Landau levels with both Rashba and Dresselhaus coupling

An electron in the continuum plane has H = ½π² + 0.4(σ_xπ_y − σ_yπ_x) + 0.3(σ_xπ_x − σ_yπ_y) + ½σ_z, with π = p + ½(−y, x) for a field B = 1, Pauli matrices σ and ħ = m = e = 1. With n the Landau index, the parity (−1)ⁿσ_z is conserved. Enclose E, the lowest Landau level of parity +1.

Bounds, including intermediate ones, are rounded outwards (lower ones down, upper ones up). Relative gaps come from the printed numbers.

The state (n, σ_z) has energy (n + ½) + ½σ_z. The Rashba term joins (n, ↑) to (n + 1, ↓), with the squared element 2·1·0.4²(n + 1) = 0.32(n + 1). The Dresselhaus term joins (n, ↓) to (n + 1, ↑), with 0.18(n + 1). The sector is a chain with energies aᵢ and bonds bᵢ from i to i + 1:
i | n, spin | aᵢ | bᵢ²
0 | 0, ↑ | 1 | 0.32
1 | 1, ↓ | 1 | 0.36
2 | 2, ↑ | 3 | 0.96
3 | 3, ↓ | 3 | 0.72
4 | 4, ↑ | 5 | 1.6
5 | 5, ↓ | 5 | 1.08
6 | 6, ↑ | 7 | 2.24
7 | 7, ↓ | 7 | 1.44

Completing the square on the lowering operator leaves 0.5 + 0.5 − 0.32 = 0.68 for ↑ and 0.5 − 0.5 − 0.18 = −0.18 for ↓, so H ≥ −0.18.

Cutting the chain gives upper bounds. For lower bounds, Cauchy–Schwarz trades each bond b of the tail for shifts −w and −b²/w of its two sites. If the tail then stays above ε, there are at most as many levels below ε as negative pivots dᵢ = aᵢ − ε − bᵢ²/dᵢ₊₁.

Keep 3 sites, with w alternating between 0.39 and 0.18 from b₂ on. Site 3 becomes 3 − 0.18 − 0.96/0.39 ≥ 0.358, and site 4 becomes 5 − 0.39 − 0.72/0.18 ≥ 0.610. Every two sites these rise by 0.36 and 0. At ε = 0.349:
  d₂ = 2.651 − 0.39 ≈ 2.261
  d₁ = 0.651 − 0.36/2.261 ≈ 0.49178
  d₀ = 0.651 − 0.32/0.49178 ≈ 0.00030
With no negative pivots, E ≥ 0.349. The plain cut at ε = 0.362 has
  d₂ = 2.638
  d₁ = 0.638 − 0.36/2.638 ≈ 0.501533
  d₀ = 0.638 − 0.32/0.501533 ≈ −0.000044
With one negative pivot, E ≤ 0.362.

Keep 6 sites, with w alternating between 0.18 and 0.35 from b₅ on. Site 6 becomes 7 − 0.35 − 1.08/0.18 ≥ 0.6500000, and site 7 becomes 7 − 0.18 − 2.24/0.35 ≥ 0.4200000. Every two sites these rise by 0 and 0.17. At ε = 0.3492543:
  d₅ = 4.6507457 − 0.18 ≈ 4.4707457
  d₄ = 4.6507457 − 1.6/4.4707457 ≈ 4.29286357
  d₃ = 2.6507457 − 0.72/4.29286357 ≈ 2.483025485
  d₂ = 2.6507457 − 0.96/2.483025485 ≈ 2.2641205905
  d₁ = 0.6507457 − 0.36/2.2641205905 ≈ 0.4917435684
  d₀ = 0.6507457 − 0.32/0.4917435684 ≈ 0.000000026
With no negative pivots, E ≥ 0.3492543. The plain cut at ε = 0.3492576 has
  d₅ = 4.6507424
  d₄ = 4.6507424 − 1.6/4.650742 ≈ 4.3067113
  d₃ = 2.6507424 − 0.72/4.3067113 ≈ 2.48356147
  d₂ = 2.6507424 − 0.96/2.48356147 ≈ 2.26420073
  d₁ = 0.6507424 − 0.36/2.26420073 ≈ 0.491745896
  d₀ = 0.6507424 − 0.32/0.491745896 ≈ −0.00000019
With one negative pivot, E ≤ 0.3492576.

In exact arithmetic, with gaps relative to the cyclotron energy 1:
sites | first w | lower | upper | relative gap | seconds
1 | 0.67 | 0.32 | 1.01 | 0.69 | 0.03
2 | 0.18 | 0.337 | 0.435 | 0.098 | 0.04
3 | 0.39 | 0.349 | 0.362 | 0.013 | 0.04
4 | 0.18 | 0.34918 | 0.35019 | 0.0010 | 0.04
5 | 0.36 | 0.349253 | 0.349331 | 7.8e-5 | 0.04
6 | 0.18 | 0.3492543 | 0.3492576 | 3.3e-6 | 0.04
8 | 0.18 | 0.3492544721 | 0.3492544769 | 4.8e-9 | 0.04

The eigenstate's weights on sites 0 to 5 are about 0.4113, 0.5442, 0.0382, 0.0060, 2.3e-4 and 1.9e-5 (uncertified). The unrounded weights of all sites give ⟨σ_z⟩ ≈ −0.101.

The first three levels of each parity:
parity | level | lower | upper
+1 | 1 | 0.34925 | 0.34926
+1 | 2 | 1.39990 | 1.39991
+1 | 3 | 2.03754 | 2.03755
−1 | 1 | −0.10143 | −0.10142
−1 | 2 | 1.14231 | 1.14232
−1 | 3 | 2.47279 | 2.47280
The ground level has parity −1, and the first gap lies between 0.45067 and 0.45069, against 1 without spin–orbit coupling.